Density-matrix bounds for H₃SiSH as Si–S–H4 bends, (4e, 4o)

The model geometry is Cs, with these bond lengths in Å: Si–S 2.15; Si–H1, Si–H3 1.49; Si–H2 1.49; S–H4 1.35. Angles: H2–Si–S 105°, H1–Si–S 112°, H4–S–Si 96°. Dihedrals: H1–Si–S–H4 61°, H2–Si–S–H4 180°. From there the angle Si–S–H4 is set to θ = 75°, 90°, 105°, 120°, 135°, 150° and 165°, the two arms turning rigidly. At each point H is the Coulomb Hamiltonian of 4 electrons in the 4 natural orbitals of a ¹A′ CASSCF/cc-pVDZ solution, with 15 inner orbitals (11 a′, 4 a″) kept full. This finite model is defined by its integrals in double precision, and its lower bounds say nothing about the continuum.

Orbitals at 90° (Cs labels; main atomic weights):
1 (a′): σ(Si–S); S 3p 61%, Si 3p 24%
2 (a′): σ(S–H4); S 3p 55%, H4 1s 40%
3 (a′): σ*(S–H4); H4 1s 51%, S 3p 40%
4 (a′): σ*(Si–S); Si 3p 33%, S 3p 24%, Si 3s 16%, non-valence 15%

E(θ) is H's lowest singlet eigenvalue, in millihartree (mEh) from −688.810 hartree. The correlation energy will mean its depth below the restricted Hartree–Fock solution of H that is reached from Φ, the closed-shell determinant of these orbitals with most weight in that state. How do the lower bounds hold up along this path, and do MP2 or coupled cluster fall below them?

Energy bounds are rounded outwards (lower ones down, upper ones up), and MP2, CCSD and CCSD(T) energies towards E. The bounds' gaps, and the percentages that follow, come from the printed numbers, and are rounded up where marked ≤.

⟨H⟩ is linear in the one- and two-electron density matrices (the moments), so its minimum under conditions that every state obeys is a lower bound, here certified in interval arithmetic. The minimizing moments are called the optimum. With annihilators a, occupations n = a†a and their total N, ⟨B†B⟩ ≥ 0 for any linear combination B of monomials aa (D), a†a† (Q) or a†a (G). For aaa (T1) or a†aa (T2), the three-electron terms cancel in ⟨B†B + BB†⟩ ≥ 0. The moments are spin-invariant, and obey the sum rules ⟨X(N − 4)⟩ = ⟨XS_z⟩ = 0 for X = 1 or a†a.

Full CI gives the trial state Ψ (¹A′), which is numerically exact, so the gaps below are the lower bounds' own slack.
θ | natural occupations | weight of Φ | correlation energy | E ≤
75° | 1.98 1.97 0.03 0.02 | 0.98 | 31.5 | −20.732
90° | 1.99 1.98 0.02 0.02 | 0.98 | 27.2 | −26.931
105° | 1.99 1.98 0.02 0.01 | 0.98 | 26.5 | −25.917
120° | 1.99 1.98 0.02 0.01 | 0.98 | 26.7 | −16.356
135° | 1.98 1.98 0.03 0.01 | 0.98 | 27.4 | −0.026
150° | 1.98 1.98 0.03 0.01 | 0.98 | 28.3 | 20.160
165° | 1.98 1.98 0.03 0.01 | 0.98 | 28.4 | 39.243

Lower bounds, with each gap as a share of the correlation energy:
θ | DQ | DQG | DQG+T1 | DQG+T1+T2
75° | −82.9 (197%) | −21.588 (2.7%) | −20.860 (0.41%) | −20.733 (≤ 0.0032%)
90° | −57.1 (111%) | −27.722 (2.9%) | −26.969 (0.14%) | −26.935 (0.015%)
105° | −50.9 (94%) | −26.657 (2.8%) | −25.941 (0.091%) | −25.918 (≤ 0.0038%)
120° | −39.9 (88%) | −16.920 (2.1%) | −16.374 (0.067%) | −16.357 (≤ 0.0038%)
135° | −24.4 (89%) | −0.480 (1.7%) | −0.041 (0.055%) | −0.027 (≤ 0.0037%)
150° | −7.6 (98%) | 19.610 (1.9%) | 20.146 (0.049%) | 20.159 (≤ 0.0036%)
165° | 5.1 (120%) | 38.249 (3.5%) | 39.217 (0.092%) | 39.242 (≤ 0.0036%)
mean seconds | 0.02 | 0.03 | 0.04 | 0.1

Next is the DQG optimum, uncertified. An eigenvalue is the least value of a condition's mean square over B with coefficients of norm 1 (– if above −10⁻⁵).
θ | DQG gap | largest difference from Ψ's occupations | T1 eigenvalue | T2 eigenvalue | gap closed by T1
75° | 0.856 | 0.0016 | −0.0015 | −0.0024 | 85%
90° | 0.791 | 0.0008 | −0.0010 | −0.0018 | 95%
105° | 0.740 | 0.0009 | −0.0011 | −0.0020 | 97%
120° | 0.564 | 0.0009 | −0.00087 | −0.0014 | 97%
135° | 0.454 | 0.0007 | −0.00079 | −0.0013 | 97%
150° | 0.550 | 0.0007 | −0.00098 | −0.0015 | 97%
165° | 0.994 | 0.0017 | −0.0013 | −0.0022 | 97%

At 90°, Ψ has the leading weights |2200⟩ 0.980, |2020⟩ 0.011, |0202⟩ 0.0059 (digits are occupations of that point's natural orbitals, in order). The DQG optimum violates T1, for example on orbitals 1 [σ(Si–S)], 2 [σ(S–H4)], 3 [σ*(S–H4)] and 4 [σ*(Si–S)]. Take B₁ = a₄↑a₁↓a₁↑ and B₂ = a₃↓a₂↑a₁↑ (braces are anticommutators).
rounded mean of | Ψ | DQG
{B₁†, B₁} = n₁↑n₁↓n₄↑ + (1−n₁↑)(1−n₁↓)(1−n₄↑) = 1 − n₁↑ − n₁↓ − n₄↑ + n₁↑n₁↓ + n₁↑n₄↑ + n₁↓n₄↑ | 0.00033 | 0.00028
{B₂†, B₂} = n₁↑n₂↑n₃↓ + (1−n₁↑)(1−n₂↑)(1−n₃↓) | 0.00035 | 0.00019
{B₁†, B₂} = [n₁↑ + (1−n₁↑)]a†₁↓a†₄↑a₃↓a₂↑ = a†₁↓a†₄↑a₃↓a₂↑ | 0.00026 | 0.00056
In the last column the cross term's size exceeds the Cauchy–Schwarz limit √(0.00028×0.00019) = 0.00023. For B = B₁ − B₂, ⟨B†B + BB†⟩ = 0.00028 + 0.00019 − 2×0.00056 = −0.00065, against 0.00016 in Ψ. Alone, this 2×2 block gives E ≥ −27.676, closing 5.8% of the gap.

At 165°, where the DQG gap is largest in mEh, Ψ has the leading weights |2200⟩ 0.979, |2020⟩ 0.0093, |0220⟩ 0.0035. The DQG optimum violates T1, for example on orbitals 1 [σ(Si–S)], 2 [σ(S–H4)], 3 [σ*(S–H4)] and 4 [partly outer]. Take B₁ = a₄↑a₃↑a₂↓ and B₂ = a₄↓a₃↑a₁↑.
rounded mean of | Ψ | DQG
{B₁†, B₁} = n₂↓n₃↑n₄↑ + (1−n₂↓)(1−n₃↑)(1−n₄↑) = 1 − n₂↓ − n₃↑ − n₄↑ + n₂↓n₃↑ + n₂↓n₄↑ + n₃↑n₄↑ | 0.0012 | 0.0013
{B₂†, B₂} = n₁↑n₃↑n₄↓ + (1−n₁↑)(1−n₃↑)(1−n₄↓) | 0.0018 | 0.0011
{B₁†, B₂} = [n₃↑ + (1−n₃↑)]a†₂↓a†₄↑a₄↓a₁↑ = a†₂↓a†₄↑a₄↓a₁↑ | −0.0014 | −0.0016
In the last column the cross term's size exceeds the Cauchy–Schwarz limit √(0.0013×0.0011) = 0.0012. For B = B₁ + B₂, ⟨B†B + BB†⟩ = 0.0013 + 0.0011 − 2×0.0016 = −0.0008, against 0.0002 in Ψ. Alone, this 2×2 block gives E ≥ 38.349, closing 10% of the gap.

MP2, CCSD (iterated from the CISD amplitudes) and CCSD(T) are floating-point values for the same H, on the restricted Hartree–Fock solution that Φ relaxes to.
θ | HOMO–LUMO gap (hartree) | MP2 | CCSD | CCSD(T)
75° | 0.79 | −12.9 | −20.657 | −20.683
90° | 0.93 | −18.1 | −26.921 | −26.922
105° | 1.00 | −17.2 | −25.910 | −25.911
120° | 0.97 | −7.6 | −16.344 | −16.348
135° | 0.91 | 9.0 | −0.008 | −0.015
150° | 0.86 | 29.3 | 20.182 | 20.174
165° | 0.81 | 47.9 | 39.262 | 39.258
All the values shown lie above the upper bounds, and so above E.

One point's lower bound and another's upper bound enclose E(165°) − E(90°), which the trial energies put at 66.174.
conditions | at least | at most | width over that
DQG | 38.249 − (−26.931) = 65.18 | 39.243 − (−27.722) = 66.965 | 2.7%
DQG+T1 | 39.217 − (−26.931) = 66.148 | 39.243 − (−26.969) = 66.212 | 0.097%
DQG+T1+T2 | 39.242 − (−26.931) = 66.173 | 39.243 − (−26.935) = 66.178 | 0.0076%
DQG proves that 90° is the lowest of these points in this orbital space, whereas DQ cannot rule out 75°, 105° or 120°.